When does a star of 30 + 1 relativistic bosons with masses 1 and 2 collapse?

In the 3D continuum, H = Σ √(pᵢ² + mᵢ²) − GΣ mᵢmⱼ/rᵢⱼ, with ħ = c = 1. The bosons are 30 of mass 1 (A) and 1 of mass 2 (B). Bound G*, the coupling beyond which H has no lower bound.

Final and intermediate bounds are rounded outwards (lower ones down, upper ones up), with each t rounded up. Gaps come from the printed bounds.

1. Sharing out the pairs. By Kato's inequality, √(p² + m²) ≥ |p| ≥ 2/(πr) about any point. Split each pair's attraction between its two ends, and call a particle's total its load. Then H ≥ 0 if G times every load is at most 2/π. In units of G, the strengths total 435 for AA and 60 for AB.
Split evenly, each A carries (435 + 0.5·60)/30 = 15.5 and B carries (0.5·60) = 30. So G* ≥ 2/(π·30) ≥ 0.02122.
If A takes 0.73 of AB, each A carries (435 + 0.73·60)/30 = 15.96 and B carries (0.27·60) = 16.2. So G* ≥ 2/(π·16.2) ≥ 0.03929.

2. A collapsing state. √(p² + m²) ≤ |p| + m, and e^(−ar) has ⟨|p|⟩ = 8a/(3π). Clouds from e^(−ar) and e^(−br) have ⟨1/r₁₂⟩ = ab(a² + 3ab + b²)/(a + b)³, which is 5a/8 at a = b. Put A in e^(−2λr) and B in e^(−3λr). The kinetic energy is at most the rest mass plus 504λ/(3π). The attraction is Gλ times 435·5·2/8 + 60·2·3·(2² + 3·2·3 + 3²)/5³ = 633.03. If that wins, ⟨H⟩ → −∞ as λ grows, so G* ≤ 504/(3π·633.03) ≤ 0.08448.

Result: 0.03929 ≤ G* ≤ 0.08448. Relative to the upper bound, 0.08448, the gaps are 74.9% (even split) and 53.5% (tuned split).

Below collapse, use √(p² + m²) ≥ t|p| + m√(1 − t²) with t ≥ πG·load/2, so that t|p| cancels each load. From above, ⟨√(p² + m²)⟩ ≤ √(⟨p²⟩ + m²). At G = 0.02, t = 0.502, 0.509 puts the lowest energy above 30·√(1 − 0.502²) + 2·√(1 − 0.509²) ≥ 27.667. Step 2's state at λ = 0.1 puts it below 30·√(0.2² + 1²) + √(0.3² + 2²) − 0.02·0.1·633.03 ≤ 31.351, against the rest mass 32.

Second case. The bosons are 30 of mass 1 (A) and 1 of mass 6 (B).

1. Sharing out the pairs. In units of G, the strengths total 435 for AA and 180 for AB.
Split evenly, each A carries (435 + 0.5·180)/30 = 17.5 and B carries (0.5·180) = 90. So G* ≥ 2/(π·90) ≥ 0.00707.
If A takes 0.89 of AB, each A carries (435 + 0.89·180)/30 = 19.84 and B carries (0.11·180) = 19.8. So G* ≥ 2/(π·19.84) ≥ 0.03208.

2. A collapsing state. Put A in e^(−2λr) and B in e^(−5λr). The kinetic energy is at most the rest mass plus 520λ/(3π). The attraction is Gλ times 435·5·2/8 + 180·2·5·(2² + 3·2·5 + 5²)/7³ ≥ 853.37. If that wins, ⟨H⟩ → −∞ as λ grows, so G* ≤ 520/(3π·853.37) ≤ 0.06466.

Result: 0.03208 ≤ G* ≤ 0.06466. Relative to the upper bound, 0.06466, the gaps are 89.1% (even split) and 50.4% (tuned split).

At G = 0.02, t = 0.624, 0.623 puts the lowest energy above 30·√(1 − 0.624²) + 6·√(1 − 0.623²) ≥ 28.13. Step 2's state at λ = 0.14 puts it below 30·√(0.28² + 1²) + √(0.7² + 6²) − 0.02·0.14·853.37 ≤ 34.81, against the rest mass 36.

Third case. The bosons are 30 of mass 3 (A) and 1 of mass 10 (B).

1. Sharing out the pairs. In units of G, the strengths total 3915 for AA and 900 for AB.
Split evenly, each A carries (3915 + 0.5·900)/30 = 145.5 and B carries (0.5·900) = 450. So G* ≥ 2/(π·450) ≥ 0.001414.
If A takes 0.83 of AB, each A carries (3915 + 0.83·900)/30 = 155.4 and B carries (0.17·900) = 153. So G* ≥ 2/(π·155.4) ≥ 0.004096.

2. A collapsing state. Put A in e^(−λr) and B in e^(−2λr). The kinetic energy is at most the rest mass plus 256λ/(3π). The attraction is Gλ times 3915·5·1/8 + 900·2·(1² + 3·2 + 2²)/3³ ≥ 3180.2. If that wins, ⟨H⟩ → −∞ as λ grows, so G* ≤ 256/(3π·3180.2) ≤ 0.008542.

Result: 0.004096 ≤ G* ≤ 0.008542. Relative to the upper bound, 0.008542, the gaps are 83.4% (even split) and 52.0% (tuned split).

At G = 0.003, t = 0.733, 0.721 puts the lowest energy above 90·√(1 − 0.733²) + 10·√(1 − 0.721²) ≥ 68.14. Step 2's state at λ = 0.96 puts it below 30·√(0.96² + 3²) + √(1.92² + 10²) − 0.003·0.96·3180.2 ≤ 95.52, against the rest mass 100.